Lower bounds from spin-reflection positivity for a C₁₀H₆ hydrocarbon with two squares and one hexagon in the Pariser–Parr–Pople model

The molecule is C₁₀H₆, with the SMILES C1=CC2=CC=C2C2=CC=C12. Its 10 carbons, numbered in that order, have one π orbital each, and the 12 bonds are 1–2–…–10, 1–10, 3–6 and 7–10. The Hamiltonian is H = −t Σ hᵢⱼ + U Σ nᵢ↑nᵢ↓ + Σ Vᵢⱼ(nᵢ − 1)(nⱼ − 1), where hᵢⱼ = Σσ (c†ᵢσ cⱼσ + h.c.) hops along a bond. Here t = 2.4 eV and U = 11.26 eV. The geometry is idealized as flat, with bonds of 1.4 Å and regular rings. The last sum has each pair of atoms once. At r Å apart, Vᵢⱼ is Ohno's form U/√(1 + (Ur/14.4)²) rounded to 0.01 eV, which at the shortest distances gives 7.59 eV at 1.40 Å, 6.11 eV at 1.98 Å and 5.25 eV at 2.425 Å.

E(M) is the lowest energy of this finite lattice model with 10 π electrons and Sᶻ = M, that is, with total spin at least M. We certify these energies and the spin gap.

Bounds are rounded outwards (lower ones down, upper ones up), unless marked ≈. Differences and percentages come from the printed numbers, and errors marked < are rounded up.

Atoms 1, 3, 5, 7 and 9 form one sublattice, against five in the other, and we start from half the difference, M = 0. Exchange particles and holes for the down spins, with a sign on one sublattice. A state becomes a 252×252 matrix W, indexed by the occupations a of five up electrons and b of five down holes. H acts as L(W) = TW + WT + D∘W, where T is the spinless hopping, ∘ multiplies entries, and D(a, b) = ½Σᵢⱼ Vᵢⱼ(aᵢ − bᵢ)(aⱼ − bⱼ) with Vᵢᵢ = 11.26 eV. Moving one electron from atom 1 to 2 costs D = 11.26 − 7.59 = 3.67 eV. The matrix V has no eigenvalue below 1.56 eV, so the cross term −a·Vb is minus a Gram matrix.

Replacing a Hermitian W by |W| can't raise that term and changes no other, so some lowest state has W₀ ⪰ 0 (Lieb). If W ≻ 0 and L(W) ⪰ eW, then E(0) tr(W₀W) = tr(W₀L(W)) ≥ e tr(W₀W). This matrix form of Barta's bound needs only 252×252 factorizations for 63,504 amplitudes. The Hückel levels are ±6.017, ±4.601, ±3.139, ±1.088 and ±0.843 eV. W = 1 has L(W) = 2T, so the lowest five give e ≈ 2×(−15.688) = −31.376 eV. The best determinant found gives −20.99344 eV and a converged Lanczos vector −22.55811 eV. Errors below are measured from the latter, as shares of the correlation energy between the two, 1.56467 eV.

The matrix exp(−βT) is a projected spin-density-wave state, and multiplying its entries by exp(−gD), a Jastrow factor, keeps it positive (β and g are in 1/eV). With tr W² = 1 and δ = 10⁻⁷ added to the diagonal, the largest e and the Rayleigh quotient bracket E(0) (a dash is below −100):

β | g = 0 | g = 0.02 | g = 0.05 | g = 0.07 | g = 0.1
0.3 | [−37, −20.8] | [−25.3, −20.6] | [−24.3, −20.1] | [−24.6, −19.7] | [−25.1, −18.8]
0.5 | [–, −21.3] | [−72, −21.69] | [−25.6, −21.82] | [−23.6, −21.72] | [−24.3, −21.3]
0.7 | [–, −21.1] | [–, −21.72] | [−36, −22.15] | [−25.7, −22.22] | [−24.4, −22.05]
1.5 | [–, −20.4] | [–, −21.2] | [−62, −22.02] | [−47, −22.28] | [−37, −22.37]
3 | [–, −20.2] | [–, −21.0] | [−96, −21.84] | [−76, −22.13] | [−62, −22.28]
10 | [–, −20.1] | [–, −21.0] | [–, −21.83] | [–, −22.12] | [–, −22.27]

The best lower bound here, at β = 0.5 and g = 0.07, errs by 67%, and the best upper bound, at β = 1.5 and g = 0.1, by 12%. The latter state's own lower bound is worse than that of W = 1. Lanczos vectors grown from W = 1 needn't be positive, so δ is tuned for their lower bounds.

steps | least eigenvalue of W | δ | E(0) ≥ | error | E(0) ≤ | error
4 | −0.04 | 0.1 | −26.25 | 236% | −19.196 | 215%
8 | −0.009 | 0.1 | −24.08 | 97% | −22.099 | 29%
12 | −0.003 | 0.03 | −24.03 | 94% | −22.522 | 2.3%
16 | −7×10⁻⁴ | 0.003 | −23.01 | 29% | −22.5553 | 0.18%
24 | −5×10⁻⁵ | 0.001 | −22.73 | 11% | −22.55806 | 0.0032%
32 | 10⁻⁵ | 3×10⁻⁵ | −22.5636 | 0.35% | −22.55811 | <0.0007%

After 82 Lanczos steps, W's eigenvalues begin 0.903, 0.227, 0.220, 0.172 and 0.115. With δ = 10⁻⁷ it proves −22.55813 ≤ E(0) ≤ −22.55811 eV, in 0.5 s. Other sectors go the same way.

M | size of W | free electrons | E(M) ≥ | E(M) ≤ | E(M) − E(M − 1)
0 | 252 | −31.376 | −22.5582 | −22.5581 | –
1 | 210 | −29.690 | −21.3981 | −21.3980 | [1.1600, 1.1602]
2 | 120 | −27.514 | −19.8204 | −19.8203 | [1.5776, 1.5778]
3 | 45 | −21.236 | −15.2814 | −15.2813 | [4.5389, 4.5391]
4 | 10 | −12.034 | −8.2683 | −8.2682 | [7.0130, 7.0132]
5 | 1 | 0.000 | 0.0000 | 0.0000 | [8.2682, 8.2683]

So the ground state is a singlet, and the lowest state of higher spin is 1.1600 to 1.1602 eV above it, against 1.686 eV for free electrons.